Casimir bounds for Mn₁₀ as a 10-site fragment of the honeycomb lattice

Sites 1, 5, 6, 10 are Mn³⁺ (s = 2); sites 2, 3, 4, 7, 8, 9 are Mn²⁺ (s = 5/2). H = Σ J Sᵢ·Sⱼ over 9 bonds (model values, cm⁻¹):
J = 6 on 2–3, 4–7, 8–9
J = 2 on 1–2, 3–6, 4–5, 6–7, 6–8, 9–10
Bound E₀, the lowest of its 2.9×10⁷ energies, by splitting H into solvable pieces.

Bounds are rounded outwards (lower ones down, upper ones up). Gaps, the slack and its shares come from the printed numbers.

If H is a sum of pieces, E₀ is at least the sum of their lowest eigenvalues. S(A) sums the spins on the sites A, so S(A)² = Σ s(s+1) + 2Σ Sᵢ·Sⱼ. Two such spins of sizes a and b, coupled to c (written a ⊗ b → c), have S(A)·S(B) = [c(c+1) − a(a+1) − b(b+1)]/2. Images are under the 6 symmetries generated by (4 9)(5 10)(7 8) and (1 5)(2 4)(3 7).

Minimizing each bond, E₀ ≥ −6×2×2×(5/2 + 1) − 3×6×(5/2)×(5/2 + 1) = −241.5. That would need S₆·S(3,7,8) = −3×7 = −21, below its minimum −17.

A star is a site with some of its neighbours. A linear program shares the couplings among stars:
  2 S₂·S(1,3) ≥ −2×(5/2)×(9/2 + 1) = −27.5; likewise S₄·S(5,7) and S₉·S(8,10)
  2 S₃·S(2,6) ≥ −2×(5/2)×(9/2 + 1) = −27.5; likewise S₇·S(4,6) and S₈·S(6,9)
  2 S₂·S₃ ≥ −2×(5/2)×(5/2 + 1) = −17.5; likewise S₄·S₇ and S₈·S₉
Pairs in several pieces get their full J: 3×2 = 6 on 2–3 (and pairs equivalent by symmetry). So E₀ ≥ −3×27.5 − 3×27.5 − 3×17.5 = −217.5.

Any state's mean energy bounds E₀ from above. A collinear state with 2, 4, 6, 9 down satisfies every bond and gives −3×37.5 − 6×10 = −172.5. In a coupled state Sᵢ acts as gᵢS(A) (projection theorem), with g = 1 at first. Joining A to B adds the energy K times the product S(A)·S(B), where K = Σ J gᵢgⱼ over the bonds between them:
  Align S(1,3) to 9/2: g = 4/9 for s = 2 and 5/9 for s = 5/2.
  Align S(5,7) to 9/2: g = 4/9 for s = 2 and 5/9 for s = 5/2.
  Align S(8,10) to 9/2: g = 4/9 for s = 2 and 5/9 for s = 5/2.
  S(1,3) with S₂, 9/2 ⊗ 5/2 → 2: product (6 − 24.75 − 8.75)/2 = −13.75, K = 2×(4/9) + 6×(5/9) = 38/9, energy −1045/18; g scales by (24.75 − 13.75)/6 = 11/6 and −5/6.
  S₄ with S(5,7), 5/2 ⊗ 9/2 → 2: product (6 − 8.75 − 24.75)/2 = −13.75, K = 2×(4/9) + 6×(5/9) = 38/9, energy −1045/18; g scales by (8.75 − 13.75)/6 = −5/6 and 11/6.
  S(8,10) with S₉, 9/2 ⊗ 5/2 → 2: product (6 − 24.75 − 8.75)/2 = −13.75, K = 6×(5/9) + 2×(4/9) = 38/9, energy −1045/18; g scales by (24.75 − 13.75)/6 = 11/6 and −5/6.
  S(1,2,3) with S(4,5,7), 2 ⊗ 2 → 4: product (20 − 6 − 6)/2 = 4, K = 0, energy 0; g scales by 1/2 and 1/2.
  S(1…5,7) with S(8,9,10), 4 ⊗ 2 → 6: product (42 − 20 − 6)/2 = 8, K = 0, energy 0; g scales by (20 + 8)/42 = 2/3 and 1/3.
  S(1…5,7,8,9,10) with S₆, 6 ⊗ 2 → 4: product (20 − 42 − 6)/2 = −14, K = 3×2×(55/162) = 55/27, energy −770/27.
So E₀ ≤ −3×1045/18 − 770/27 = −10945/54, with S = 4.

method | certified E₀ | relative gap to −206.35
9 bonds | ≥ −241.50 | 17%
+ 10 stars | ≥ −217.50 | 5.4%
+ mixtures of S(A)², S(B)², S(A)·S(B) (0.6 s) | ≥ −217.50 | 5.4%
SDP, ⟨O†O⟩ ≥ 0 for O linear in the spins (12 moments, <0.1 s) | ≥ −244.45 | 18%
SDP, O quadratic (216 moments, 0.1 s) | ≥ −206.89 | 0.26%
collinear | ≤ −172.50 | 16%
coupled | ≤ −202.68 | 1.8%
matrix-product state (80 multiplets kept, S = 4, 2 s) | ≤ −206.35 | 0

Uncertified ⟨Sᵢ·Sⱼ⟩, averaged over images, in the matrix-product state (coupled state in brackets): −5.48 (−6.11) on 1–2, −7.97 (−7.64) on 2–3, −4.99 (−4.75) on 3–6. The last split's slack, −206.35 + 217.5 = 11.15, divides among its pieces by how far their means in that state (from unrounded correlations) exceed their minima:
piece | mean | minimum | share with images
2 S₃·S(2,6) | −25.93 | −27.5 | 42%
2 S₂·S₃ | −15.95 | −17.5 | 42%
2 S₂·S(1,3) | −26.91 | −27.5 | 16%